Entropy of a five-state model with exclusions on the square lattice

Each site of the infinite square lattice is in one of the states a, b, c, d, e. Nearest neighbours must form one of the pairs aa, ab, ac, bd, ce, de, in either order. All allowed configurations have weight 1. Bound κ = lim Z^(1/N), where Z sums these weights on a rectangle of N sites with free boundaries. The entropy per site is ln κ.

Bounds are rounded outwards (lower ones down, upper ones up), and the gaps between them come from the printed numbers.

Let λₙ and μₙ be the growth factors of Z per row on an open strip and on a cylinder, with rows of n sites. Building Z column by column instead uses a matrix S that is symmetric, because the weights are mirror symmetric. Rayleigh's principle for S, with half of a strip as trial vector, gives κ^(n−m) ≥ λₙ/λₘ for odd m < n, and tr Sⁿ gives κⁿ ≤ μₙ for even n (Calkin–Wilf).

Each growth factor is the top eigenvalue of a transfer matrix T. Rows equivalent under spatial symmetry or exchanging b with c and d with e form one class, as do those joined by a slash, which continue alike. Entry (i, j) sums the weights of all rows of class j that can follow one of class i. Rows that are forbidden, or that nothing can follow, are left out.

Strip of 1, on a, b, d: T = [1 2 0; 1 0 1; 0 1 1] has the characteristic factor x² − x − 3, so λ₁ = (1 + √13)/2 ≈ 2.3028.
Strip of 2, on aa, ab, bd, de: T = [1 4 0 0; 1 2 1 0; 0 1 1 1; 0 0 2 1] has the characteristic factor x³ − 6x² + 8x + 1, so λ₂ ≈ 3.8608. Closing it changes nothing, so μ₂ = λ₂.
Strip of 3, on aaa, aab, aba, abd, bab, bac, bdb, bde, dbd, ded: T = [1 4 2 0 2 2 0 0 0 0; 1 2 2 1 0 0 0 0 0 0; 1 4 0 0 2 2 1 0 0 0; 0 1 0 0 1 1 1 1 0 0; 1 0 2 2 0 0 0 0 1 0; 1 0 2 2 0 0 0 0 0 0; 0 0 1 2 0 0 0 0 1 1; 0 0 0 1 0 0 0 1 1 1; 0 0 0 0 1 0 1 2 0 1; 0 0 0 0 0 0 1 2 1 1] maps (21, 12, 17, 6, 10, 10, 5, 2, 3, 2) to (143, 85, 114, 39, 70, 67, 34, 13, 21, 14), so 39/6 ≤ λ₃ ≤ 85/12. Numerically, λ₃ ≈ 6.8452.
Cylinder of 3, on aaa, aab: T = [1 6; 1 4], so μ₃ = (5 + √33)/2 ≈ 5.3723.
Strip of 4, on aaaa, aaab, aaba, aabd, abab, abac, abdb, abde, baab/baac, babd, bace, bdbd, bdec, bded, dbde, dede: T = [1 4 4 0 4 4 0 0 4 0 0 0 0 0 0 0; 1 2 4 1 2 2 0 0 0 1 1 0 0 0 0 0; 1 4 2 0 2 2 1 0 4 0 0 0 0 0 0 0; 0 1 0 0 1 1 1 1 2 0 0 0 0 0 0 0; 1 2 2 1 2 2 1 0 0 1 1 1 0 0 0 0; 1 2 2 1 2 2 1 0 0 1 1 0 0 0 0 0; 0 0 1 1 1 1 1 0 0 1 1 1 0 1 0 0; 0 0 0 1 0 0 0 0 0 1 1 1 1 1 0 0; 1 0 4 2 0 0 0 0 0 0 0 0 0 0 0 0; 0 1 0 0 1 1 1 1 0 1 0 1 0 0 1 0; 0 1 0 0 1 1 1 1 0 0 1 0 0 0 0 0; 0 0 0 0 1 0 1 1 0 1 0 1 0 1 1 1; 0 0 0 0 0 0 0 2 0 0 0 0 0 0 2 1; 0 0 0 0 0 0 1 1 0 0 0 1 0 1 2 1; 0 0 0 0 0 0 0 0 0 1 0 1 1 2 1 1; 0 0 0 0 0 0 0 0 0 0 0 2 1 2 2 1], so λ₄ ≈ 12.324.
Cylinder of 4, on aaaa, aaab, abab, abac, abdb, bdbd, bded, dede: T = [1 8 4 4 0 0 0 0; 1 6 2 2 1 0 0 0; 1 4 2 2 2 1 0 0; 1 4 2 2 2 0 0 0; 0 1 1 1 2 1 1 0; 0 0 1 0 2 1 2 1; 0 0 0 0 1 1 3 1; 0 0 0 0 0 2 4 1] maps (177, 122, 105, 103, 39, 20, 8, 7) to (1985, 1364, 1179, 1159, 436, 226, 90, 79), so 436/39 ≤ μ₄ ≤ 226/20. Numerically, μ₄ ≈ 11.206.

Each eigenvalue lies between a Rayleigh quotient and the largest ratio (Tv)ᵢ/vᵢ of a positive vector (Collatz–Wielandt), and what follows uses those enclosures unrounded, or the exact values. The table takes the best m, and gives the least gap so far in ln κ over the entropy, Δ ≈ 0.593 per site. The time at n = 5 includes finding μ₅.
n | m | κ ≥ | κ ≤ | gap/Δ | time
2 | 1 | 1.6765 | 1.9649 | 27% | <0.01 s
3 | 1 | 1.7241 | – | 22% | <0.01 s
4 | 3 | 1.8004 | 1.8297 | 2.7% | 0.03 s
5 | 3 | 1.8033 | – | 2.5% | 0.07 s
6 | 5 | 1.8074 | 1.8145 | 0.66% | 0.6 s
7 | 5 | 1.8075 | – | 0.65% | 0.9 s
8 | 7 | 1.8077 | 1.8104 | 0.25% | 20 s

Parity matters here: μ₃^(1/3) = 1.751 is below κ. The trial vector may also weight the states a, b, c, d, e along each side of the strip: (3, 2, 2, 1, 1) lifts √(λ₃/λ₁) from 1.7241 to 1.8039, and (3, 3, 3, 1, 1) lifts √(λ₅/λ₃) from 1.8033 to 1.8076.

Altogether 0.5920 ≤ ln κ ≤ 0.5936. With activities exp(∓0.1) for state a, μ₈ gives κ ≤ 1.6927 and κ ≤ 1.9404. By convexity, with κ ≥ 1.8077, its share ρ of the sites obeys 0.657 ≤ ρ ≤ 0.709.